Model of an ion on a combination sideband and a blue sideband with a Kerr term: bounds on ⟨b†b⟩

A doublet (σz = ±1, σ₊ = σ₋† = |↑⟩⟨↓|) couples to untruncated oscillators a and b. In units of a's quantum,
H = a†a + 0.75b†b + 0.25σz + 0.2a†²a² + 0.3(abσ₊ + a†b†σ₋) + 0.2(a†σ₊ + aσ₋).
Enclose ⟨b†b⟩ in the lowest of the states that H connects to |0,0,↓⟩ (no quanta in a, none in b).

Bounds are rounded outwards (lower ones down, upper ones up), and pivots are rounded down. Widths come from the printed numbers.

abσ₊ annihilates |0,0,↓⟩, and a†σ₊ and a†b†σ₋ alternately generate |0,0,↓⟩, |1,0,↑⟩, |2,1,↓⟩, |3,1,↑⟩, |4,2,↓⟩, …. In this chain d(n) = ⟨n|H|n⟩ and β(n) = ⟨n−1|H|n⟩², counting sites from 0.
|2j,j,↓⟩: d(2j) = 2j + 0.75j − 0.25 + 0.2(2j)(2j−1) = 0.8j² + 2.35j − 0.25, β(2j) = 0.09j(2j).
|2j+1,j,↑⟩: d(2j+1) = (2j+1) + 0.75j + 0.25 + 0.2(2j+1)(2j) = 0.8j² + 3.15j + 1.25, β(2j+1) = 0.04(2j+1).
Thus d = −0.25, 1.25, 2.9, 5.2, 7.65, 10.75, 14, 17.9, … and β = 0, 0.04, 0.18, 0.12, 0.72, 0.2, 1.62, 0.28, ….

The lowest state is a trial state for H + εb†b, whose lowest level therefore obeys E(ε) ≤ E(0) + ε⟨b†b⟩. So E(0) is needed from above, and E(±ε) from below. The state ψ = (50, −7, 1) has Σψ² = 2550 and Σdψ² = −625 + 61.25 + 2.9 = −560.85, and the links subtract 2(350√0.04 + 7√0.18) ≥ 145.93, so ⟨H⟩ ≤ (−560.85 − 145.93)/2550 ≤ −0.2771. Its own value of b†b, (1)/2550 ≈ 3.92e-4, is no bound.

For ε = 0.05, d(2j) = 0.8j² + 2.4j − 0.25 and d(2j+1) = 0.8j² + 3.2j + 1.25. For any weight q > 0, a link can lower the energy by at most qψ(n)² + (β/q)ψ(n−1)², by a completed square. So H ≥ diag R, with R(n) = d(n) − q(n) − β(n+1)/q(n+1) and q(0) = 0. The weights q(2j) = 1.25(2j) and q(2j+1) = 1.25(2j+1) give
R(2j) = 0.8j² + 2.4j − 0.25 − 1.25(2j) − 0.032 = 0.8j² − 0.1j − 0.282,
R(2j+1) = 0.8j² + 3.2j + 1.25 − 1.25(2j+1) − 0.072(j+1) = 0.8j² + 0.628j − 0.072.
Beyond site 3, R(n) ≥ R(4) = 2.718 ≥ x = −0.2773, so there the pivots of H − x, eliminated inwards by p(n) = d(n) − x − β(n+1)/p(n+1), are at least q(n). From q(4) = 5, rounding down:
p(3): 5.5273 − 0.72/5 → 5.3833
p(2): 3.2273 − 0.12/5.3833 → 3.205
p(1): 1.5273 − 0.18/3.205 → 1.4711
p(0): 0.0273 − 0.04/1.4711 → 0.0001
All are positive, so E(0.05) ≥ −0.2773.

For ε = −0.05, d(2j) = 0.8j² + 2.3j − 0.25 and d(2j+1) = 0.8j² + 3.1j + 1.25. The same q gives R(2j) = 0.8j² − 0.2j − 0.282 and R(2j+1) = 0.8j² + 0.528j − 0.072. Beyond site 3, R(n) ≥ R(4) = 2.518 ≥ x = −0.2774, and from q(4) = 5:
p(3): 5.4274 − 0.72/5 → 5.2834
p(2): 3.1274 − 0.12/5.2834 → 3.1046
p(1): 1.5274 − 0.18/3.1046 → 1.4694
p(0): 0.0274 − 0.04/1.4694 → 0.0001
So E(−0.05) ≥ −0.2774.

Hence ⟨b†b⟩ ≥ (−0.2773 + 0.2771)/0.05 = −0.004 (which is trivial) and ⟨b†b⟩ ≤ (−0.2771 + 0.2774)/0.05 = 0.006. With more digits in the energies, and ⟨b†b⟩ ≈ 3.30e-4 as the scale:
last site kept | ε | lower | upper | width/⟨b†b⟩
1 | ±0.1 | −0.013 | 0.013 | 79
1 | ±0.01 | −0.13 | 0.13 | 788
1 | ±0.001 | −1.28 | 1.28 | 7758
3 | ±0.1 | 0.000317 | 0.000344 | 0.082
3 | ±0.01 | 0.000309 | 0.000351 | 0.13
3 | ±0.001 | 0.00013 | 0.00053 | 1.2
5 | ±0.1 | 0.000319 | 0.000342 | 0.070
5 | ±0.01 | 0.0003287 | 0.0003310 | 0.0070
5 | ±0.001 | 0.00032970 | 0.00033010 | 0.0012

The curvature −E″(0) ≈ 2.2e-4 adds about 2.2e-4|ε| to the width at small ε, while errors in the energies are divided by |ε|. From the row with last site 5 and ε = ±0.001, 0.00032970 ≤ ⟨b†b⟩ ≤ 0.00033010.